Bounds on BeH₄⁶⁺ (flat bow tie, R = 1.5 bohr) carried over from other molecules

Two electrons move in the continuum around fixed nuclei: the equilateral triangles Be–H(1)–H(2) and Be–H(3)–H(4), of side R, point in opposite directions from Be, in one plane, with H(1) on the same side as H(3), where R = 1.5. In atomic units Ĥ = h₁ + h₂ + 1/r₁₂, with h = −∇²/2 − 4/r_Be − 1/r_H(1) − 1/r_H(2) − 1/r_H(3) − 1/r_H(4). Energies omit the nuclear repulsion, 2·1/1.5 + 4·4/1.5 + 2·1/2.598 + 2·1/3 ≈ 13.436. The point group is D2h, with Be at (0, 0, 0) and H(1) at (−1.30, 0.75, 0) and the others placed by symmetry. How well do certified results for other charges and sizes bound the energy E of its lowest singlet and triplet, with no new integral?

Bounds are rounded outwards (lower ones down, upper ones up), with L/κ and its weighted sum rounded down. Percentages come from the printed numbers.

Let another molecule have the certified lower bound L, and fit on some of these centres when enlarged κ times. Scaling gives κT − ΣZ/r + 1/r₁₂ ≥ L/κ with its charges Z, where T is the kinetic energy. Averaging over equivalent placings shares those charges out. From a library of solved molecules of comparable charge and size, a linear program picks some, with weights w that use no more repulsion than Ĥ has (Σw ≤ 1), and leave a share t = 1 − Σwκ ≥ 0 of T. If charges totalling z are missing once w is rounded down, they and tT are bounded like a hydrogenic atom, which costs z²/t for singlets and 5z²/(8t) for triplets. Then E is at least Σ wL/κ less that cost. Each row names a molecule, its charges and the centres that it is put on, and κ is the first two centres' distance here over that in the molecule (rounded up if irrational). The linear program is run with molecules of up to two, four and then five centres, and a run is left out if it closes under a tenth of the remaining gap to the direct upper bound below.

singlets of diatomics | L | κ | Z at Be | Z at H(1) | L/κ | w
Be₂⁶⁺ (4, 4) on Be, H(1) | −20.757 | 1.5/1.5 = 1 | 4 | 1 | −20.757 | 1
weighted sum |  | 1 | 4 | 1 | −20.7570 | 1

No charge is missing, so E ≥ −20.7570.

singlets of up to three centres | L | κ | Z at Be | Z at H(1) | L/κ | w
BeHe₂⁶⁺ (2, 4, 2) on H(1), Be, H(4) | −19.003 | 1.5/1.5 = 1 | 4 | 1 | −19.003 | 1
weighted sum |  | 1 | 4 | 1 | −19.0030 | 1

No charge is missing, so E ≥ −19.0030. From above, the library's best singlet trial function for this shape, that of LiH₄⁵⁺ (3, 1, 1, 1, 1) on Be, H(1), H(2), H(3), H(4), with κ = 1, has T ≤ 7.279, 1/r₁₂ ≤ 1.564 and Σ1/r ≥ 5.363 at Be and 1.344 at H(1)/H(2)/H(3)/H(4), so E ≤ 7.279 + (1.564 − 4·5.363 − 4·1.344) ≤ −17.985.

triplets of diatomics | L | κ | Z at Be | Z at H(1) | L/κ | w
Be₂⁶⁺ (4, 4) on Be, H(1) | −20.686 | 1.5/1.5 = 1 | 4 | 1 | −20.686 | 1
weighted sum |  | 1 | 4 | 1 | −20.6860 | 1

No charge is missing, so E ≥ −20.6860.

triplets of up to three centres | L | κ | Z at Be | Z at H(1) | L/κ | w
BeHe₂⁶⁺ (2, 4, 2) on H(1), Be, H(4) | −15.470 | 1.5/1.5 = 1 | 4 | 1 | −15.470 | 1
weighted sum |  | 1 | 4 | 1 | −15.4700 | 1

No charge is missing, so E ≥ −15.4700. From above, the library's best triplet trial function for this shape, that of LiH₄⁵⁺ (3, 1, 1, 1, 1) on Be, H(1), H(2), H(3), H(4), with κ = 1, has T ≤ 5.824, 1/r₁₂ ≤ 0.715 and Σ1/r ≥ 3.741 at Be and 1.440 at H(1)/H(2)/H(3)/H(4), so E ≤ 5.824 + (0.715 − 4·3.741 − 4·1.440) ≤ −14.185.

Solving this system directly shows the losses. In brackets is each bound's distance from the direct upper bound, relative to the ionization energy (the ion's ground energy, from a separate trial function, less this level's upper bound: −10.668 + 18.992 = 8.324 for ¹Ag, −10.668 + 14.755 = 4.087 for ³B₃u):

spin | direct enclosure | direct, without electron repulsion | carried lower bounds | carried upper bound
singlet | [−18.99297378, −18.99296605] | −21.356 (28%) | −20.7570 (21%), −19.0030 (0.12%) | −17.985 (12%)
triplet | [−14.756040, −14.755888] | −15.647 (22%) | −20.6860 (145%), −15.4700 (17%) | −14.185 (14%)

The carried bounds alone put the triplet at least 2.5150 above the singlet.